Local energies for the spin-1/2 XXZ model on a graph of six sites and six bonds

The bonds ⟨ij⟩ are 1–2, 2–3, 2–4, 3–5, 4–5, 5–6. H = Σ J [SᵢˣSⱼˣ + SᵢʸSⱼʸ + Δ SᵢᶻSⱼᶻ], in the sector whose total Sᶻ is N below its maximum. Enclose the lowest eigenvalue E₀ for
  (a) N = 3; J = 4; Δ = 0
  (b) N = 3; J = 4; Δ = −2
  (c) N = 3; J = 4; Δ = 4

Bounds are rounded outwards (lower ones down, upper ones up). Percentages come from the rounded numbers as printed.

(a) Turn sites 2 and 5 by π about z, which reverses the sign of the transverse terms (Marshall). No off-diagonal element is positive, so by Perron–Frobenius some ground state is nonnegative and has every symmetry. Up to the site permutations (3 4) and (1 6)(2 5), and flipping all spins, the amplitudes (with their weights) are ψ₁ on ↓↓↓↑↑↑ (4), ψ₂ on ↓↓↑↑↓↑ (4), ψ₃ on ↓↓↑↑↑↓ (4), ψ₄ on ↓↑↓↑↓↑ (4), ψ₅ on ↓↑↓↑↑↓ (4). The weight w counts the configurations that share an amplitude. H is symmetric for the squared norm Σ wψ², and ⟨H⟩ = Σ wψ(Hψ)/Σ wψ². On the amplitudes, H acts as
  (Hψ)₁ = −4ψ₂
  (Hψ)₂ = −4ψ₁ − 2ψ₃ − 4ψ₄
  (Hψ)₃ = −2ψ₂ − 4ψ₅
  (Hψ)₄ = −4ψ₂ − 4ψ₅
  (Hψ)₅ = −4ψ₃ − 4ψ₄
The row sums are −4, −10, −6, −8, −8, so E₀ ≥ −10 (Gershgorin).

For any positive ψ, the lowest level is a weighted average of the entry-by-entry ratios Hψ/ψ, as the overlap of ψ with that nonnegative ground state shows. So the least ratio is a lower bound (Barta), while ⟨H⟩ is an upper bound. ψ = (1, 2, 2, 2, 2) gives Hψ = (−8, −16, −12, −16, −16), with ratios −8, −8, −6, −8, −8. The least gives E₀ ≥ −8, and ⟨H⟩ = (−32 − 128 − 96 − 128 − 128)/(4 + 16 + 16 + 16 + 16) = −128/17 ≤ −7.5294.

ψ = (7, 13, 10, 13, 12) gives Hψ = (−52, −100, −74, −100, −92), with ratios of about −7.43, −7.69, −7.4, −7.69, −7.67. The least gives E₀ ≥ −100/13 ≥ −7.6924, and ⟨H⟩ = (−1456 − 5200 − 2960 − 5200 − 4416)/(196 + 676 + 400 + 676 + 576) = −4808/631 ≤ −7.6196.

ψ = (44, 84, 63, 85, 78) gives Hψ = (−336, −642, −480, −648, −592), with ratios of about −7.64, −7.64, −7.62, −7.62, −7.59. The least gives E₀ ≥ −107/14 ≥ −7.6429, and ⟨H⟩ = (−59136 − 215712 − 120960 − 220320 − 184704)/(7744 + 28224 + 15876 + 28900 + 24336) ≤ −7.6211.

Hence −7.6429 ≤ E₀ ≤ −7.6211, a gap of 0.29% of the trial energy's depth below the best unsymmetrized configuration (at 0). Numerically (uncertified) E₀ ≈ −7.6212, so the lower bound has over 99% of the slack.

(b) Now
  (Hψ)₁ = −4ψ₁ − 4ψ₂
  (Hψ)₂ = −4ψ₁ + 8ψ₂ − 2ψ₃ − 4ψ₄
  (Hψ)₃ = −2ψ₂ − 4ψ₅
  (Hψ)₄ = −4ψ₂ + 4ψ₄ − 4ψ₅
  (Hψ)₅ = −4ψ₃ − 4ψ₄ + 4ψ₅
The row sums are −8, −2, −6, −4, −4, so E₀ ≥ −8.

ψ = (2, 1, 1, 1, 1) gives Hψ = (−12, −6, −6, −4, −4), with ratios −6, −6, −6, −4, −4. The least gives E₀ ≥ −6, and ⟨H⟩ = (−96 − 24 − 24 − 16 − 16)/(16 + 4 + 4 + 4 + 4) = −11/2 = −5.5.

ψ = (16, 7, 6, 5, 5) gives Hψ = (−92, −40, −34, −28, −24), with ratios of about −5.75, −5.71, −5.67, −5.6, −4.8. The least gives E₀ ≥ −23/4 = −5.75, and ⟨H⟩ = (−5888 − 1120 − 816 − 560 − 480)/(1024 + 196 + 144 + 100 + 100) = −2216/391 ≤ −5.6675.

ψ = (78, 33, 26, 22, 20) gives Hψ = (−444, −188, −146, −124, −112), with ratios of about −5.69, −5.70, −5.62, −5.64, −5.6. The least gives E₀ ≥ −188/33 ≥ −5.6970, and ⟨H⟩ = (−138528 − 24816 − 15184 − 10912 − 8960)/(24336 + 4356 + 2704 + 1936 + 1600) ≤ −5.6796.

Hence −5.6970 ≤ E₀ ≤ −5.6796, a gap of 1.0% of the trial energy's depth below the best unsymmetrized configuration (at −4). Numerically E₀ ≈ −5.6800, so the lower bound has 98% of the slack.

(c) Now
  (Hψ)₁ = 8ψ₁ − 4ψ₂
  (Hψ)₂ = −4ψ₁ − 16ψ₂ − 2ψ₃ − 4ψ₄
  (Hψ)₃ = −2ψ₂ − 4ψ₅
  (Hψ)₄ = −4ψ₂ − 8ψ₄ − 4ψ₅
  (Hψ)₅ = −4ψ₃ − 4ψ₄ − 8ψ₅
The row sums are 4, −26, −6, −16, −16, so E₀ ≥ −26.

ψ = (1, 6, 2, 3, 2) gives Hψ = (−16, −116, −20, −56, −36), with ratios of about −16, −19.33, −10, −18.67, −18. The least gives E₀ ≥ −58/3 ≥ −19.3334, and ⟨H⟩ = (−64 − 2784 − 160 − 672 − 288)/(4 + 144 + 16 + 36 + 16) = −496/27 ≤ −18.3703.

ψ = (3, 19, 4, 9, 5) gives Hψ = (−52, −360, −58, −168, −92), with ratios of about −17.33, −18.95, −14.5, −18.67, −18.4. The least gives E₀ ≥ −360/19 ≥ −18.9474, and ⟨H⟩ = (−624 − 27360 − 928 − 6048 − 1840)/(36 + 1444 + 64 + 324 + 100) = −2300/123 ≤ −18.6991.

ψ = (13, 83, 13, 38, 19) gives Hψ = (−228, −1558, −242, −712, −356), with ratios of about −17.54, −18.77, −18.62, −18.74, −18.74. The least gives E₀ ≥ −1558/83 ≥ −18.7711, and ⟨H⟩ = (−11856 − 517256 − 12584 − 108224 − 27056)/(676 + 27556 + 676 + 5776 + 1444) ≤ −18.7382.

Hence −18.7711 ≤ E₀ ≤ −18.7382, a gap of 1.2% of the trial energy's depth below the best unsymmetrized configuration (at −16). Numerically E₀ ≈ −18.7393, so the lower bound has 97% of the slack.